Entropy of the five-colouring problem on a two-dimensional net with coordination 4 and 6

The infinite net has sites A, B and C in each cell (x,y). The bonds are A–B(−1,−1), A–B(−1,1), A–C, A–C(0,−1), B–B(0,1), B–C, B–C(0,−1), C–C(0,1) and their translates, where a bare letter means cell 0. Each site has one of the colours a, b, c, d, e, and δᵢⱼ is 1 for equal colours and 0 otherwise. The Boltzmann weight has a factor (1 − δᵢⱼ) for each bond. Z sums these weights on a box of N sites with free boundaries. Bound p = lim (ln Z)/N, the entropy per site.

Bounds are rounded outwards (lower ones down, upper ones up). Gaps and percentages come from the printed numbers.

Label sublattices by y mod 3, and give the states a, b, c, d, e independent probabilities (0, 0, 1, 0, 0) on A₀, B₀ and C₁; (0, 0, 0, 1/2, 1/2) on A₁, B₁ and C₂; (1/2, 1/2, 0, 0, 0) on A₂, B₂ and C₀, which breaks no exclusion. No state has an entropy above p, so p ≥ 0.4620.

Order the sites by y, then x, then letter, and write the weight as a product of one factor W per site, which depends on that site and on a few earlier ones, its shield. Summing over the last site turns its W into a number R(shield), and so on backwards, so each site multiplies Z by between min R and max R. Moving a positive factor from some sites in one W to their translates in another leaves p unchanged, and can make R more even. Each site is numbered 0, and its shield 1, 2, … is the first k of its list, but always includes those before the semicolon, with which it interacts.
A: C(0,−1), B(−1,−1); C(−1,0), B(−1,0), B(0,−1), A(1,−1), C(1,−1), B(−2,0)
B: A(1,−1), C(0,−1), B(0,−1); A, C(1,−1), B(−1,0), B(1,−1), A(2,−1)
C: B, A, C(0,−1); B(−1,0), C(1,−1), B(0,−1), C(−1,0), B(1,−1)
Shield states are listed up to permuting the colours. States that break an exclusion within the shield cannot occur, and are left out.

With nothing moved, only the sites that interact with site 0 matter.
A: W = (1 − δ₀₁)(1 − δ₀₂), so R(aa) = 4, R(ab) = 3.
B: With the exclusion already obeyed on 2–3, W = (1 − δ₀₁)(1 − δ₀₂)(1 − δ₀₃), so R(aab) = R(aba) = 3, R(abc) = 2.
C: With the exclusion already obeyed on 1–3 and 2–3, W = (1 − δ₀₁)(1 − δ₀₂)(1 − δ₀₃), so R(aab) = 3, R(abc) = 2.
Hence 3 × 2 × 2 ≤ e^(3p) ≤ 4 × 3 × 3, and 0.828 ≤ p ≤ 1.195.

At k = 4, move factors from 1,2 of A to 0,4 of C; 1,2 of B to 0,3 of A; 1,3 of B to 0,4 of A and 1,2 of C to 0,4 of B.
A: With the exclusion already obeyed on 2–4 and 3–4, W = (1 − δ₀₁)(1 − δ₀₂) · (4/5)^δ₁₂ · (4/3)^(δ₀₃ + δ₀₄), so R(aaab) = 16/15 + 3×4/5 = 52/15, R(aabc) = 2×16/15 + 2×4/5 = 56/15, R(abac) = R(abbc) = R(abca) = 4/3 + 2 = 10/3, R(abba) = 3, R(abcd) = 2×4/3 + 1 = 11/3.
B: With the exclusion already obeyed on 2–3 and 2–4, W = (1 − δ₀₁)(1 − δ₀₂)(1 − δ₀₃) · (3/4)^(δ₁₂ + δ₁₃) · (3/2)^δ₀₄, so R(aabb) = R(abaa) = 3×3/4 = 9/4, R(aabc) = R(abac) = 9/8 + 2×3/4 = 21/8, R(abca) = R(abcc) = 2, R(abcd) = 3/2 + 1 = 5/2.
C: With the exclusion already obeyed on 1–3 and 2–3, W = (1 − δ₀₁)(1 − δ₀₂)(1 − δ₀₃) · (5/4)^δ₀₄ · (2/3)^δ₁₂, so R(aabc) = 5/6 + 2×2/3 = 13/6, R(abcd) = 5/4 + 1 = 9/4, and otherwise R = 2.
Hence 3 × 2 × 2 ≤ e^(3p) ≤ 56/15 × 21/8 × 9/4, and 0.828 ≤ p ≤ 1.032.

Next, arbitrary moved factors are optimized for each side separately, the lower one by a local search. The upper bound is then the Markov entropy decomposition, which replaces the entropy per site by that of a site given its shield. Gaps are relative to Δ ≈ 0.945, the midpoint of the best bounds.
k | shield states | p ≥ | p ≤ | gap/Δ | time
2 | 7 | 0.828 | 1.195 | 39% | 0.07 s
3 | 10 | 0.828 | 1.195 | 39% | 0.07 s
4 | 21 | 0.828 | 1.008 | 19% | 0.07 s
5 | 67 | 0.857 | 0.998 | 15% | 0.1 s
6 | 231 | 0.927 | 0.975 | 5.1% | 0.1 s
7 | 826 | 0.931 | 0.960 | 3.1% | 0.4 s
8 | 3,724 | 0.934 | 0.955 | 2.2% | 2 s

Adding A(1,−1) for A, B(−1,0) for B and B(0,−1) for C at k = 6 divides the gap by 2.9, while adding C(−1,0) for A at k = 3 doesn't change it to the digits shown. The Bethe approximation, 1.0144, lies 6.3% of Δ above the best upper bound. At k = 6, the upper bound is 1.195 with nothing moved, no better with one-site factors, 0.990 with pairs, 0.979 with triples and 0.975 with four-site factors, as with all factors.